A wire network of eight cells at flux 3/10 per square

· 1 1 2
3 4 5 ·
6 7 8 ·

Equal digits mark the unit squares of one cell, and thin wires follow the cells' outlines. With f = 3/10 flux quanta per square, bound the lowest eigenvalue λ of (−i d/ds − a)², where a is the vector potential along a wire and junctions are Kirchhoff. In a superconductor, λ sets the Little–Parks shift of Tc.

Bounds are rounded outwards (lower ones down, upper ones up). Percentages come from the printed bounds.

From the picture's lower left corner, the junctions are at A(3, 3), B(1, 2), C(2, 2), D(3, 2), E(0, 1), F(1, 1), G(2, 1), H(3, 1), I(1, 0), J(2, 0). A ring of length P whose flux is δ from an integer costs at least (2πδ/P)². Share out each wire's kinetic energy among rings:

cells enclosed | wires | P | flux | level | share | share×level ≥
1 | AB AD BC CD | 6 | 3/5 | 4π²/225 | 1/2 | 0.087
2 | AD AD′ | 4 | 3/10 | 9π²/400 | 1/2 | 0.111
3 | BE BF EF | 4 | 3/10 | 9π²/400 | 1/2 | 0.111
5 | CD CG DH GH | 4 | 3/10 | 9π²/400 | 1/4 | 0.055
6 | EF EI FI | 4 | 3/10 | 9π²/400 | 1/4 | 0.055
7 | FG FI GJ IJ | 4 | 3/10 | 9π²/400 | 1/4 | 0.055
3, 6 | BE BF EI FI | 6 | 3/5 | 4π²/225 | 1/4 | 0.043
5, 8 | CD CG DH GJ HJ | 6 | 3/5 | 4π²/225 | 1/4 | 0.043
6, 7 | EF EI FG GJ IJ | 6 | 3/5 | 4π²/225 | 1/4 | 0.043
7, 8 | FG FI GH HJ IJ | 6 | 3/5 | 4π²/225 | 1/4 | 0.043
1, 2, 4, 5 | AB AD′ BF DH FG GH | 10 | 3/2 | π²/100 | 1/4 | 0.024
1, 2, 5, 8 | AB AD′ BC CG DH GJ HJ | 12 | 3/2 | π²/144 | 1/4 | 0.017
3, 4, 6, 7, 8 | BC BE CG EI GH HJ IJ | 10 | 3/2 | π²/100 | 1/4 | 0.024

No wire's shares may exceed 1 in all, and each wire collects share×level from every ring through it. The phase θ is for later.

wire | cells beside it | ℓ | θ = 2πf∫x dy | share used | cost per probability
AB | 1 | 3 | −3π/5 | 1 | 0.087 + 0.024 + 0.017 = 0.128
AD | 1, 2 | 1 | −9π/5 | 1 | 0.087 + 0.111 = 0.198
AD′ | 2 | 3 | −12π/5 | 1 | 0.111 + 0.024 + 0.017 = 0.152
BC | 1, 4 | 1 | 0 | 1 | 0.087 + 0.017 + 0.024 = 0.128
BE | 3 | 2 | 0 | 1 | 0.111 + 0.043 + 0.024 = 0.178
BF | 3, 4 | 1 | −3π/5 | 1 | 0.111 + 0.043 + 0.024 = 0.178
CD | 1, 5 | 1 | 0 | 1 | 0.087 + 0.055 + 0.043 = 0.185
CG | 4, 5 | 1 | −6π/5 | 1 | 0.055 + 0.043 + 0.017 + 0.024 = 0.139
DH | 5 | 1 | −9π/5 | 1 | 0.055 + 0.043 + 0.024 + 0.017 = 0.139
EF | 3, 6 | 1 | 0 | 1 | 0.111 + 0.055 + 0.043 = 0.209
EI | 6 | 2 | 0 | 1 | 0.055 + 0.043 + 0.043 + 0.024 = 0.165
FG | 4, 7 | 1 | 0 | 1 | 0.055 + 0.043 + 0.043 + 0.024 = 0.165
FI | 6, 7 | 1 | −3π/5 | 1 | 0.055 + 0.055 + 0.043 + 0.043 = 0.196
GH | 5, 8 | 1 | 0 | 1 | 0.055 + 0.043 + 0.024 + 0.024 = 0.146
GJ | 7, 8 | 1 | −6π/5 | 1 | 0.055 + 0.043 + 0.043 + 0.017 = 0.158
HJ | 8 | 2 | −9π/5 | 1 | 0.043 + 0.043 + 0.017 + 0.024 = 0.127
IJ | 7 | 1 | 0 | 1 | 0.055 + 0.043 + 0.043 + 0.024 = 0.165

The cheapest wire bounds the whole, so λ ≥ 0.127, set by HJ. From above, London's trial state has constant modulus. If its phase winds (1, 0, 0, 0, 0, 0, 1, 0) times around the cells, its loop currents 2πj obey Kirchhoff's equations, with lengths as resistances and winding − flux as the source:

6j₁ − j₂ − j₄ − j₅ = 1 − 3/5
−j₁ + 4j₂ = −3/10
4j₃ − j₄ − j₆ = −3/10
−j₁ − j₃ + 4j₄ − j₅ − j₇ = −3/10
−j₁ − j₄ + 4j₅ − j₈ = −3/10
−j₃ + 4j₆ − j₇ = −3/10
−j₄ − j₆ + 4j₇ − j₈ = 1 − 3/10
−j₅ − j₇ + 4j₈ = −3/10

Thus j ≈ (0.0191, −0.0702, −0.1194, −0.1007, −0.1143, −0.0769, 0.1117, −0.0757), and Σj×(right side) ≈ 0.2530. Times 4π², over the total length 24, this gives λ ≤ 0.4162. The windings (1, 0, 0, 1, 0, 0, 0, 0) give the next-lowest value, 0.4553.

Solving on each wire gives an exact count. The levels below k² number Σ⌊kℓ/π⌋ plus the negative pivots of the Hermitian matrix with diagonal Σ cot kℓ and off-diagonals −Σexp(iθ)/sin kℓ.

Here every kℓ is below π, so only the pivots count.

k | pivots, A to J | count
0.5247 | 1.72, 3.45, 4.03, 1.81, 2.26, 3.39, 4.27, 0.194, 2.30, 0.060 | 0
0.5248 | 1.72, 3.44, 4.03, 1.80, 2.26, 3.39, 4.27, 0.185, 2.28, −0.051 | 1

The count gives 0.27531 ≤ λ ≤ 0.27542. The rings reach 46% of that upper bound, and London's exceeds it by 51%.

The three methods at this and other fields:

flux f | rings' bound, best shares | λ | London's bound | windings
1/12 | 0.0442 | 0.0722 to 0.0723 | 0.0742 | (0, 0, 0, 0, 0, 0, 0, 0)
1/6 | 0.110 | 0.189 to 0.190 | 0.238 | (1, 0, 0, 0, 0, 0, 0, 0)
1/4 | 0.123 | 0.251 to 0.252 | 0.376 | (1, 0, 0, 0, 0, 0, 1, 0)
3/10 | 0.137 | 0.27531 to 0.27542 | 0.417 | (1, 0, 0, 0, 0, 0, 1, 0)
1/3 | 0.0978 | 0.287 to 0.288 | 0.473 | (1, 0, 0, 0, 0, 0, 1, 0)
5/12 | 0.0888 | 0.315 to 0.316 | 0.515 | (1, 0, 0, 1, 0, 1, 0, 1)
1/2 | 0.154 | 0.315 to 0.316 | 0.500 | (1, 0, 1, 0, 1, 0, 1, 0)